A donor in a parabolic well and a perpendicular magnetic field

The confinement has ω_z = 0.1, and B = 0.5 lies along z. In effective atomic units and without spin, H = ½(p + A)² + 0.005z² − 1/r, with A = (−0.25y, 0.25x, 0). Enclose E, the lowest level with L_z = m = −2 and odd parity under z → −z, in the 3D continuum.

Bounds, including intermediate ones, are rounded outwards (lower ones down, upper ones up). Gaps and percentages come from the printed numbers.

In this sector H = H₀ − 1/r with H₀ = ½p² + 0.03125ρ² + 0.005z² − 0.5, where ρ² = x² + y². Its transverse frequency is 0.25. Its spectrum in the sector starts at E₀ = 3·0.25 + 1.5·0.1 − 0.5 = 0.4.

Dropping the harmonic terms leaves the Coulomb level n = 4, so E ≥ −1/32 − 0.5. By the diamagnetic inequality in the half-space z > 0, 0.29(p + A)² − 1/r ≥ −0.125/0.58. The rest of H is at least 0.2022, so E ≥ −0.0134. The tangent 0.03125ρ² ≥ 0.4841 − 1.875/ρ² turns |m| = 2 into 0.5 and n into 2.5, so dropping the well in z, E ≥ −0.0959. Giving 0.12p² to the attraction puts its level n = 4 at −0.03125/0.24. Then H₀ − 0.12p² starts at 0.9·√0.76 − 0.5 ≥ 0.2846. Together, E ≥ 0.1543. From above, the trial function r³ e^(−λr) with nℓ = 4f has ⟨H⟩ = 0.5λ² − 0.25λ − 0.5 + 0.50625/λ², and λ = 1.1 gives E ≤ 0.2484.

To prove E ≥ ε, show that H − ε has no negative eigenvalue. For a share t of the kinetic energy, write H − ε = [t(p² + λ²)/2 − 1/r] + W. The bracket is diagonal in the Sturmians, which are Coulomb functions with the common exponent λ and ⟨1/r⟩ = 1. Its entries are tλn − 1, with n = radial nodes + ℓ + 1, so only the first few are negative. If W ≥ 0, then W ≥ WP(PWP)⁻¹PW for any projector P (Aronszajn), and with P on a few Sturmians that leaves a finite matrix. For one function φ, with w = ⟨s, Wφ⟩ on each Sturmian s, the determinant changes sign, so that one negative eigenvalue is lifted, if ⟨φ, Wφ⟩ + Σw²/(tλn − 1) < 0. Sturmians left out of a table have w = 0.

Take t = 0.195, λ = 1.2 and ε = 0.167. Then H₀ − 0.0975p² starts at 0.9·√0.805 − 0.5 ≥ 0.30749. That is at least ε + tλ²/2 = 0.3074, so W ≥ 0. For the single Sturmian φ with nℓ = 4f,
  Wφ = [3.864/r − 1.387 + 0.03125ρ² + 0.005z²]φ.
The table has each operator's element between s and φ at λ = 1. By scaling, w is their sum with the weights −1.387/1.2 ≈ −1.1558, 0.03125/1.2³ ≈ 0.018084 and 0.005/1.2³ ≈ 0.0028935, plus 3.864 for s = φ.
s (nℓ) | overlap | ρ² | z² | w | tλn − 1 | w²/(tλn − 1)
4f | 4 | 60 | 30 | 0.4126 | −0.064 | −2.660
5f | −√2 | −45√2 | −45√2/2 | 0.3916 | 0.17 | 0.9021
6f | 0 | 30 | 15 | 0.5859 | 0.404 | 0.8497
6h | 0 | −12√5 | 12√5 | −0.4076 | 0.404 | 0.4112
7f | 0 | −√30 | −√30/2 | −0.1070 | 0.638 | 0.01795
7h | 0 | 2√15 | −2√15 | 0.1177 | 0.638 | 0.02171
The last column and ⟨φ, Wφ⟩ = 0.4126 add up to −0.045 < 0. That lifts the bracket's only negative entry, so E ≥ 0.167.

A mixture φ = Σ c·s does better, at t = 0.19, λ = 1.2 and ε = 0.169. Then H₀ − 0.095p² starts at 0.9·√0.81 − 0.5 ≥ 0.31000. That covers ε + tλ²/2 = 0.3058. With ⟨X⟩ for ⟨s, Xφ⟩ at λ = 1.2,
  w = ⟨s, Wφ⟩ = 0.972·n·c − 1.389⟨1⟩ + 0.03125⟨ρ²⟩ + 0.005⟨z²⟩.
s (nℓ) | c | ⟨1⟩ | ⟨ρ²⟩ | ⟨z²⟩ | w | tλn − 1 | w²/(tλn − 1)
4f | 10 | 35.69 | 388.0 | 217.3 | 2.518 | −0.088 | −72.05
5f | −2 | −18.35 | −428.5 | −255.4 | 1.101 | 0.14 | 8.659
6f | −1 | −1.464 | 151.8 | 114.7 | 1.519 | 0.368 | 6.270
6h | 1 | 5.000 | −95.18 | 253.2 | −2.821 | 0.368 | 21.63
7f | 0 | 2.282 | 60.28 | 8.875 | −1.242 | 0.596 | 2.588
7h | 0 | −1.4434 | −31.333 | −105.49 | 0.4983 | 0.596 | 0.4166
8f | 0 | 0 | −63.00 | −25.09 | −2.094 | 0.824 | 5.321
8h | 0 | 0 | 59.82 | −6.159 | 1.839 | 0.824 | 4.104
8k | 0 | 0 | −47.61 | 47.61 | −1.250 | 0.824 | 1.896
9f | 0 | 0 | 14.124 | 6.2341 | 0.4725 | 1.052 | 0.2122
9h | 0 | 0 | −17.015 | 8.7346 | −0.4880 | 1.052 | 0.2264
9k | 0 | 0 | 11.90 | −11.90 | 0.3124 | 1.052 | 0.093
Here Σ cw = 18.64 and the last column sums to −20.63. Their total is negative, so E ≥ 0.169.

Now P takes all Sturmians with n ≤ N. The upper bound is Rayleigh–Ritz's in the same shells, with its own λ, and both are checked in interval arithmetic.
N | functions | λ | t | lower | upper | gap/binding | seconds, given λ
4 | 1 | 1.2 | 0.195 | 0.1670 | 0.249 | 0.36 | 0.01
5 | 2 | 1.5 | 0.145 | 0.1690 | 0.218 | 0.22 | 0.01
6 | 4 | 1.2 | 0.191 | 0.1716 | 0.185 | 0.059 | 0.01
8 | 9 | 1.2 | 0.1903 | 0.17283 | 0.1752 | 0.010 | 0.01
10 | 16 | 1.5 | 0.1424 | 0.17326 | 0.17361 | 0.0015 | 0.02
13 | 30 | 2 | 0.09209 | 0.1733751 | 0.1733882 | 5.8e-5 | 0.02
17 | 56 | 1.5 | 0.1423 | 0.17337798 | 0.173378534 | 2.4e-6 | 0.03
23 | 110 | 2 | 0.092 | 0.17337849347 | 0.17337849372 | 1.1e-9 | 0.02
The binding energy obeys 0.22662150628 ≤ E₀ − E ≤ 0.22662150653, and relative gaps use its lower end. The earlier lower bounds fall short of the best upper one by 311% (free atom), 82% (diamagnetic inequality), 119% (tangent), 8.4% (shared kinetic energy), 2.8% (one-function projection) and 1.9% (mixture).

Keeping only the lowest angular momenta, at N = 13 and the same λ, with t searched afresh:
max ℓ | its weight in ψ at N = 23 (uncertified) | lower | upper
3 | 0.8994 | 0.1679 | 0.209
5 | 0.0928 | 0.17307 | 0.1779
7 | 0.0072 | 0.173354 | 0.17386
9 | 5.0e-4 | 0.1733747 | 0.173424

The best Ritz function's moments (uncertified), with the first trial's in brackets, are ⟨1/r⟩ ≈ 0.240 (0.275), ⟨ρ²⟩ ≈ 11.0 (12.4) and ⟨z²⟩ ≈ 10.7 (6.20).

Other levels, bounded the same way:
sector | level | lower | upper | level − E ≥ | ≤
m = 0, even in z | 1 | −0.44294 | −0.44293 | −0.61632 | −0.61630
m = 0, odd in z | 1 | 0.06797 | 0.06798 | −0.10541 | −0.10539
m = −1, even in z | 1 | −0.08770 | −0.08769 | −0.26108 | −0.26106

The sector's lowest level of H + gρ² is concave in g, and its slope is the mean ⟨ρ²⟩. So the chords between lower bounds at ±g and E ≤ 0.17337849372 enclose that mean.
g | lower at g | lower at −g | mean ≥ | ≤
0.009 | 0.26643253012 | 0.06691844669 | 10.3 | 11.9
0.0009 | 0.18319715153 | 0.16342896527 | 10.90 | 11.06
0.00009 | 0.17436616010 | 0.17238951844 | 10.974 | 10.989
The magnetic moment is −dE/dB = 1 − 0.125⟨ρ²⟩, so it lies between −0.3737 and −0.3717.